Grand potential of free fermions on the triakis triangular lattice at T = 1

The infinite triakis triangular lattice has sites A, B and C in each cell (r₁,r₂). The bonds are A–B, A–B(−1,0), A–B(0,−1), B–B(1,0), B–B(0,1), B–B(1,−1), B–C, B–C(−1,0), B–C(0,−1) and their translates, where a bare letter means cell 0. Spinless fermions hop with the one-particle matrix h, whose elements are −1 on every bond, with site energies 1 on A, C and −1 on B measured from the chemical potential. With Boltzmann's constant 1, bound W = 1/6 − T ln 2 − Ω, where Ω is the grand potential per site.

Bounds are rounded outwards (lower ones down, upper ones up), and the gaps between them come from the printed numbers. The factor by which the site weights grow is rounded up to a multiple of 1/2.

Over h's eigenvalues ε, Ω = ⟨ε⟩/2 − T⟨ln 2cosh(ε/2T)⟩. So W is the mean of g(x) = ln cosh((1/2)√x) over the spectrum of x = h². As a sum of T ln(1 + x/ν²) over Matsubara frequencies ν, g has derivatives of alternating sign. The absolute entries of h map the site weights (2, 5, 2) to (17, 47, 17), at most 19/2 times as much, so x ≤ 361/4.

Summing the squares in a row of hᵏ gives the diagonal of h²ᵏ.
At A and C, h²: 4×1² = 4; h⁴: 4² + 9×2² + 15×1² = 67; h⁶: 3×23² + 3×12² + 6×8² + 9×4² + 15×3² + 10×2² + 18×1² = 2740.
At B, h²: 13×1² = 13; h⁴: 13² + 6×6² + 18×2² + 18×1² = 475; h⁶: 61² + 6×46² + 6×23² + 6×20² + 6×13² + 6×12² + 12×8² + 24×3² + 6×2² + 18×1² = 24895; h⁸: 475² + 6×338² + 6×180² + 12×130² + 6×100² + 12×71² + 12×46² + 12×33² + 6×24² + 6×22² + 12×16² + 12×6² + 24×4² + 12×3² + 18×1² = 1477615.

For k = 0, 1, …, the moments mₖ = ⟨xᵏ⟩ begin 1, 7, 203, 10125, 594443, 37327797, 2437752849, 163531879903. The means of (361/4 − x)xᵏ begin 333/4, 1715/4, 32783/4, 1277353/4, 65282735/4, 3724323321/4.

A Gauss, Radau or Lobatto rule replaces the spectrum by a few weighted nodes with the same moments up to order K, fixing none, one or both ends of x's range as nodes. The others are the roots of a polynomial that is orthogonal under the weight which vanishes at those ends. The rule integrates a Hermite interpolant of g, whose remainder has one sign, so rules with a node at 0 give lower bounds and the others upper bounds.
K = 1: Lobatto gives (333/361) g(0) + (28/361) g(361/4), so W ≥ 0.314.
   Gauss gives g(7), so W ≤ 0.699.
K = 2: Radau gives (22/29) g(0) + (7/29) g(29), so W ≥ 0.483.
   Radau gives 0.9783 g(1715/333) + 0.02174 g(361/4) ≈ 0.5282 + 0.0882, so W ≤ 0.617.
K = 3: Lobatto gives 0.6739 g(0) + 0.31531 g(19.115) + 0.01078 g(361/4) ≈ 0 + 0.4747 + 0.0437, so W ≥ 0.518.
   Gauss, from the roots of 77x² − 4352x + 14833, gives 0.9318 g(3.643) + 0.06818 g(52.88) ≈ 0.372 + 0.201, so W ≤ 0.573.
K = 4: Radau, from the roots of 14833x² − 1052863x + 9078152, gives 0.5198 g(0) + 0.4374 g(10.04) + 0.04279 g(60.94) ≈ 0 + 0.408 + 0.137, so W ≥ 0.545.
   Radau, from the roots of x² − 46.2836x + 139.920, gives 0.9112 g(3.252) + 0.08415 g(43.03) + 0.004609 g(361/4) ≈ 0.329 + 0.218 + 0.019, so W ≤ 0.566.
K = 5: Lobatto, from the roots of x² − 62.80331x + 455.7013, gives 0.4670 g(0) + 0.47958 g(8.3721) + 0.0512945 g(54.4313) + 0.002138 g(361/4) ≈ 0 + 0.38725 + 0.15370 + 0.00867, so W ≥ 0.5496.
   Gauss, from the roots of 2359605x³ − 218704279x² + 4338885544x − 9866230796, gives 0.85499 g(2.6068) + 0.115218 g(24.4341) + 0.029796 g(65.646) ≈ 0.25274 + 0.20572 + 0.10006, so W ≤ 0.5586.

Gaps are relative to the last row's midpoint, W ≈ 0.554, and some odd K are skipped.
K | W ≥ | W ≤ | gap/W
6 | 0.5528 | 0.5569 | 0.74%
7 | 0.5534 | 0.5552 | 0.32%
8 | 0.55398 | 0.55476 | 0.14%
10 | 0.55424 | 0.55440 | 0.029%
12 | 0.554319 | 0.554348 | 0.0052%
14 | 0.5543340 | 0.5543396 | 0.0010%
16 | 0.5543363 | 0.5543376 | 0.00023%
18 | 0.55433678 | 0.55433707 | 5.2×10⁻⁵%
These rules and 20 exact moments took 0.2 s. The high-temperature series begins with about 0.8750 − 1.057 + 3.516 − 15.66 ≈ −12.33, with growing terms. At K = 8, knowing only x ≤ 361/2 gives W ≤ 0.55494, and having no ceiling W ≤ 0.55511, which multiply the gap by 1.2 and 1.4.

The derivatives of ½√x tanh(√x/2T) and of √x alternate too. At K = 18, the first gives the energy −0.6756682 ≤ ⟨H − μN⟩ ≤ −0.6756644 per site, hence for the entropy s = (⟨H − μN⟩ − Ω)/T, 0.4051490 ≤ s ≤ 0.4051532. The second gives −0.879 ≤ Ω ≤ −0.861 at T = 0.